Which solvable potential comes closest to a Gaussian shell in two dimensions?

In the continuum in two dimensions, H = −∇² + V(r) (ħ = 1, mass ½), with V(r) = −2e^(−(r − 1)²). With n radial nodes, bound the levels (n = 0, m = 0) and (n = 0, |m| = 1) by pointwise comparison with solvable potentials. Errors, in brackets, are relative to the binding energy.

Bounds are rounded outwards (lower ones down, upper ones up). Errors and the gap come from the printed numbers.

Let U be V plus the centrifugal term. If U − W ≥ c everywhere, min–max puts each level above c plus W's level, and U − W ≤ c puts it below. Each c is proved in interval arithmetic, for rounded parameters. Only some of the forms tried are listed. On each side the last is the best, leaving aside any that barely improves on a simpler one. Errors are measured from the middle of the node count's interval.

For n = 0, m = 0, U = −2e^(−(r − 1)²) − 0.25/r², and a validated node count gives −0.9713 < E < −0.9712.
- The Pöschl–Teller form, W = α²s(s − 1)/sinh²(αr) − α²b(b + 1) sech²(αr), has the level −α²(b − s − 2n)² if b > s + 2n. With α = 0.43, s = 0.5 and b = 3.2: W = −0.046225/sinh²(0.43r) − 2.485056 sech²(0.43r) and U − W ≥ −0.011, tightest at r ≈ 1.2 and ∞. Adding −(0.43·2.7)² ≈ −1.3479 gives E ≥ −1.359 (40%).
- The Kratzer form, W = s(s − 1)/r² − b/r, has the level −b²/(2n + 2s)². With s = 2.37 and b = 7.77: W = 3.2469/r² − 7.77/r and U − W ≤ 2.35, tightest at r ≈ 0.86 and 2.4. Adding −(7.77/4.74)² ≈ −2.6871 gives E ≤ −0.337 (65%).
- The pseudoharmonic form, W = s(s − 1)/r² + b²r², has the level b(4n + 2s + 1). With s = 0.94 and b = 0.633: W = −0.0564/r² + 0.400689r² and U − W ≤ −2.3854, tightest at r ≈ 0.59 and 2.0. Adding 0.633·2.88 ≈ 1.8230 gives E ≤ −0.562 (42%).
The gap is 82%. This is how far the two best curves lie from U:
r | 0.23 | 0.62 | 1.2 | 2 | 3.1
probability inside r | 2% | 15% | 49% | 85% | 98%
Pöschl–Teller, below | 1.351 | 0.581 | 0.00009 | 0.542 | 0.580
pseudoharmonic, above | 2.401 | 0.003 | 0.248 | 0.002 | 1.510

For n = 0, |m| = 1, U = −2e^(−(r − 1)²) + 0.75/r², and a validated node count gives −0.09174 < E < −0.09173.
- The Morse form, W = α²b²(e^(−2α(r − s)) − 2e^(−α(r − s))), has the level −α²(b − n − ½)² if b > n + ½, on the whole line, which only lowers it. With α = 1.5, s = 1.07 and b = 0.839: W = 1.58382225[e^(−3(r − 1.07)) − 2e^(−1.5(r − 1.07))] and U − W ≥ 0, tightest at r ≈ 1.5 and ∞. Adding −(1.5·0.339)² ≈ −0.2586 gives E ≥ −0.259 (182%).
- Pseudoharmonic, with s = 66 and b = 0.00866: W = 4290/r² + 0.0000749956r² and U − W ≤ −1.13432, tightest at r ≈ 87. Adding 0.00866·133 ≈ 1.1518 gives E ≤ 0.018 (120%).

By these comparisons, the step from (n = 0, m = 0) up to (n = 0, |m| = 1) is between 0.3 and 1.4.